Vibrational levels v = 0 to 7 of ⁶Li⁷⁴Ge

The ⁴Σ⁻ state of ⁶Li⁷⁴Ge, not rotating and with electron spin ignored, is modelled in cm⁻¹ on the whole line by

H = −3.031 d²/dx² + V, V = 16550y² − 1100y³ + 1100y⁴ − 300y⁵, y = 1 − e⁻ˣ < 1.

Here x = 1(r − 2.404) for a bond length r in Å, and the reduced mass 5.5625 u gives the kinetic coefficient K = 3.031. V was fitted to CCSD(T)/def2-TZVPP energies from 2.02 to 3.10 Å (rms error 3 cm⁻¹ about its unrounded minimum) and made to keep a single well outside that range; the rounded numbers define H.

Enclose the eigenvalues E₀ < … < E₇. Could a single Morse curve have these 8 levels? All claims are about this model, not about experiment.

Bounds, including derived ones and any figure marked "at least", are rounded outwards (lower ones down, upper ones up). Unless stated otherwise, widths and differences come from the printed numbers.

A lower bound on E₇ from a trial function needs one on E₈ first. The Morse curve M = 16260(y − 0.001)² − 1 lies under V, since V − M ≈ 0.9837 + 32.52y + 290y² − 1100y³ + 1100y⁴ − 300y⁵ is never negative for y ≤ 1 (Sturm's theorem). Its levels, 443.5563(v + ½) − 3.031(v + ½)² − 1, are lower bounds by the min–max principle: E₀ ≥ 220.0, E₁ ≥ 657.5, E₂ ≥ 1088.9, E₃ ≥ 1514.3, E₄ ≥ 1933.6, E₅ ≥ 2346.8, E₆ ≥ 2754.0, E₇ ≥ 3155.1 and E₈ ≥ 3550.2.

As trial functions take φ_v = exp(−(73.4 − v)x − 74.2e⁻ˣ) L_v^(146.8 − 2v)(148.4e⁻ˣ), with L a Laguerre polynomial. They are the eigenfunctions of a Morse curve close to 16688(y − 0.00404)², and their mean energies ε and variances σ² are rational. Kato's inequalities, ε − σ²/(β − ε) ≤ E_v ≤ ε + σ²/(ε − α) for E_(v−1) ≤ α < ε < β ≤ E_(v+1), pass each level's best bound so far to its neighbour. Going down, the first step is 3187.471 − 421.0/(3550.2 − 3187.471) for E₇. Going up from E₀ ≤ 223.50, the first step is 665.188 + 194.0/441.688 for E₁.

v | ε | σ² | lower | upper
0 | 223.491 | 85.84 | 223.29 | 223.50
1 | 665.188 | 194.0 | 664.74 | 665.63
2 | 1100.810 | 213.3 | 1100.31 | 1101.30
3 | 1530.348 | 188.6 | 1529.90 | 1530.79
4 | 1953.792 | 161.4 | 1953.40 | 1954.18
5 | 2371.133 | 169.0 | 2370.72 | 2371.54
6 | 2782.362 | 245.5 | 2781.75 | 2782.96
7 | 3187.471 | 421.0 | 3186.31 | 3188.52

Lehmann's method uses all functions at once: if (H − λ)(H − 3550.2) is negative on a j-dimensional space, at least j levels lie between λ and 3550.2, and as at most 8 lie below that, E_(8−j) > λ. Take exp(−(66.4 + k)x − 74.2e⁻ˣ) for k = 0, …, N − 1, which span φ₀ to φ₇ at N = 8. With Ritz values from above, the widths for some of the levels, in parts per million of the fundamental (441.8 cm⁻¹), are as follows. The first row is the table above, and the others are taken before rounding. Only the first row's time includes optimizing the exponents.

functions | E₀ | E₁ | E₃ | E₅ | E₆ | E₇ | time
one each | 480 | 2000 | 2000 | 1900 | 2700 | 5000 | 700 ms
N = 8 | <0.001 | 0.032 | 9.8 | 220 | 550 | 2200 | 9 ms
N = 12 | <0.001 | <0.001 | <0.001 | 0.021 | 0.19 | 1.2 | 10 ms
N = 16 | <0.001 | <0.001 | <0.001 | <0.001 | <0.001 | 0.0011 | 20 ms

For v = 2, 3 and 4, ε is provably below E_v (by up to 0.047), so the mean alone would have been a false upper bound. The best of these enclosures for ⁶Li⁷⁴Ge, rounded outwards, are:

v | E_v | E_v − 2E_(v−1) + E_(v−2)
0 | [223.30406, 223.30407] | –
1 | [665.12817, 665.12818] | –
2 | [1100.82757, 1100.82758] | [−6.12473, −6.12469]
3 | [1530.39456, 1530.39457] | [−6.13243, −6.13239]
4 | [1953.82191, 1953.82192] | [−6.13966, −6.13962]
5 | [2371.10288, 2371.10289] | [−6.14640, −6.14636]
6 | [2782.23117, 2782.23118] | [−6.15270, −6.15266]
7 | [3187.20094, 3187.20095] | [−6.15854, −6.15850]

A Morse spectrum has equal second differences, so these levels are not one. Extrapolating it from the lowest three gives 21E₂ − 35E₁ + 15E₀ for v = 7. That lies in [3187.45357, 3187.45428], and is too high by at least 0.25 cm⁻¹.

Gaps and ratios use the printed bounds unless stated. Intermediate decimals and uncertified values are each rounded from full precision.